The ⁶O terms of g⁹ with Coulomb repulsion on a sphere: a test of Hund's first rule by pair counting

Nine electrons occupy the 18 states of one l = 4 shell, without spin–orbit coupling. With n_λ the number of pairs of orbital angular momentum λ,
H = 100 n₀ + 17 n₁ + 20 n₂ − 7 n₃ − n₄ − 17 n₅ − 6 n₆ − 18 n₇ + 20 n₈,
scaled and rounded from Coulomb repulsion on a sphere's surface, less its monopole part. Bound E, the lowest of the three ⁶O terms, and compare it with the term that Hund's rules pick.

Bounds are rounded outwards (lower ones down, upper ones up), and the certificate's collected terms down. Gaps and percentages come from the printed numbers.

Hund's term ¹⁰S occurs once and contains the determinant with m = 4, …, −4 up. That has n₁ = 3, n₃ = 7, n₅ = 11 and n₇ = 15, so E(¹⁰S) = −455.

Minimizing ⟨H⟩ over mean n_λ ≥ 0, under conditions that every state obeys, bounds E from below. Of the 36 pairs, spin 5/2 makes Y = n₁ + n₃ + n₅ + n₇ = S(S + 1)/2 + 3·9·7/8 = 28 triplets. L = 11 fixes X = 2 n₁ + 6 n₂ + 12 n₃ + 20 n₄ + 30 n₅ + 42 n₆ + 56 n₇ + 72 n₈ at 132 + 9·7·20 = 1392. So E ≥ −532.4, at n₅ = 256/13, n₆ = 8 and n₇ = 108/13. The squares of the charge and spin multipoles of rank k ≤ 8 can't be negative: G_k = 9 + 2 Σ R_k n_λ ≥ 0 and G′_k = 27 + 2 (Σ_(λ odd) − 3 Σ_(λ even)) R_k n_λ ≥ 0, with the 6j symbol R_k = 9(−1)^λ{4 4 λ; 4 4 k}. With v particles unpaired (the seniority), the quasi-spin Casimir gives n₀ = (9 − v)(11 − v)/36. The levels divide into 2 with v = 7 and 1 with v = 9, so n₀ ≤ 2/9.

Each step imposes the violated condition that raises the bound most. Bounds come from the unrounded minima.
1. G₂ = 9 + (1540 n₀ + 1309 n₁ + 883 n₂ + 334 n₃ − 230 n₄ − 665 n₅ − 791 n₆ − 392 n₇ + 784 n₈)/770 is −20.5 there. Imposing G₂ ≥ 0 gives E ≥ −421.8, at n₃ = 691/88, n₄ ≈ 7.82, n₇ ≈ 20.15 and n₈ ≈ 0.183. In its place, G₆ (which was −5.1) would give −509.3, G′₅ (which was −7.9) would give −525.0 and G′₆ (which was −0.56) would give −529.8.
2. G₄ = 9 + (2002 n₀ + 1001 n₁ − 299 n₂ − 949 n₃ − 467 n₄ + 581 n₅ + 721 n₆ − 784 n₇ + 196 n₈)/1001 is −17.8 there. Imposing G₄ ≥ 0 gives E ≥ −354.9, at n₁ = 107/30, n₃ ≈ 6.45, n₅ = 107/78, n₆ = 8 and n₇ ≈ 16.61. In its place, G′₃ (which was −12) would give −411.9 and G₃ (which was −0.11) would give −421.2.
3. G₃ = 9 − (770 n₀ + 539 n₁ + 167 n₂ − 191 n₃ − 365 n₄ − 245 n₅ + 119 n₆ + 392 n₇ − 196 n₈)/385 is −11.3 there. Imposing G₃ ≥ 0 gives E ≥ −350.5, at n₁ = 112/75, n₃ ≈ 8.208, n₅ ≈ 5.093, n₆ ≈ 5.927, n₇ ≈ 13.206 and n₈ ≈ 2.073. In its place, G′₄ (which was −5.0) would give −354.1.
4. G′₄ = 27 − (6006 n₀ − 1001 n₁ − 897 n₂ + 949 n₃ − 1401 n₄ − 581 n₅ + 2163 n₆ + 784 n₇ + 588 n₈)/1001 is −0.70 there. Imposing G′₄ ≥ 0 gives E ≥ −350.4, at n₁ = 1.535, n₃ ≈ 8.04, n₄ ≈ 0.153, n₅ ≈ 5.15, n₆ ≈ 5.79, n₇ ≈ 13.28 and n₈ ≈ 2.06.
Now all 16 hold. For a certificate, subtract the conditions with rounded multipliers, collect terms, and give all 36 pairs the lowest coefficient:
H ≥ H − 13.13 G₂ − 4.116 G₄ − 0.3373 G₃ − 0.1374 G′₄ + 12.94 (Y − 28) − 0.02702 (X − 1392)
≥ −486.668 + 67.007 n₀ + 3.783 n₁ + 6.033 n₂ + 3.785 n₃ + 3.789 n₄ + 3.785 n₅ + 3.789 n₆ + 3.786 n₇ + 3.788 n₈
≥ −486.668 + 36·3.783 ≥ −350.5. The unrounded certificate, which isn't printed, proves the stronger −350.4.

The best ⁶O vector in 8 determinants, with n_λ ≈ 0, 2.00, 0.85, 5.08, 1.48, 8.76, 2.00, 12.17, 3.67, gives E ≤ −292.4. Its excess of 58.1 over −350.5 comes from the certificate's terms (multiplier times value in the unrounded state), led by 13.13·3.06 for G₂ (69%), 4.116·2.96 for G₄ (21%), 0.1374·16.1 for G′₄ (4%), 2.25·0.851 for n₂ (3%) and 0.3373·4.18 for G₃ (2%). The other 1% is rounding and smaller terms. The linear program (4 ms) leaves a gap of 36% of 162.6, that vector's distance to ¹⁰S. For O cubic in the fermion operators, O†O + OO† ≥ 0 has no three-body part. These T1 and T2 conditions (0.1 s) raise the bound to −328.6 (gap 22%).
So 126.4 ≤ E − E(¹⁰S) ≤ 162.6, with the lower bound from the run with T1 and T2, whose own certificate isn't printed. The ⁶O terms obey Hund's first rule, as is proved from step 1 on.

Lower and upper bounds on the lowest term of each of these types, measured from ¹⁰S:
term | how many | linear program | + T1, T2 | at most
⁶I | 12 | 102.2 | 123.4 | 144.9
⁶K | 9 | 102.5 | 123.9 | 138.5
⁶L | 9 | 103.0 | 124.4 | 148.8
⁶M | 6 | 103.5 | 125.0 | 148.3
⁶N | 6 | 104.0 | 125.6 | 141.4
⁶O | 3 | 104.6 | 126.4 | 162.6
⁶Q | 3 | 105.2 | 127.2 | 145.2
⁶R | 1 | 120.0 | 141.0 | 169.8
⁶T | 1 | 106.9 | 130.9 | 138.2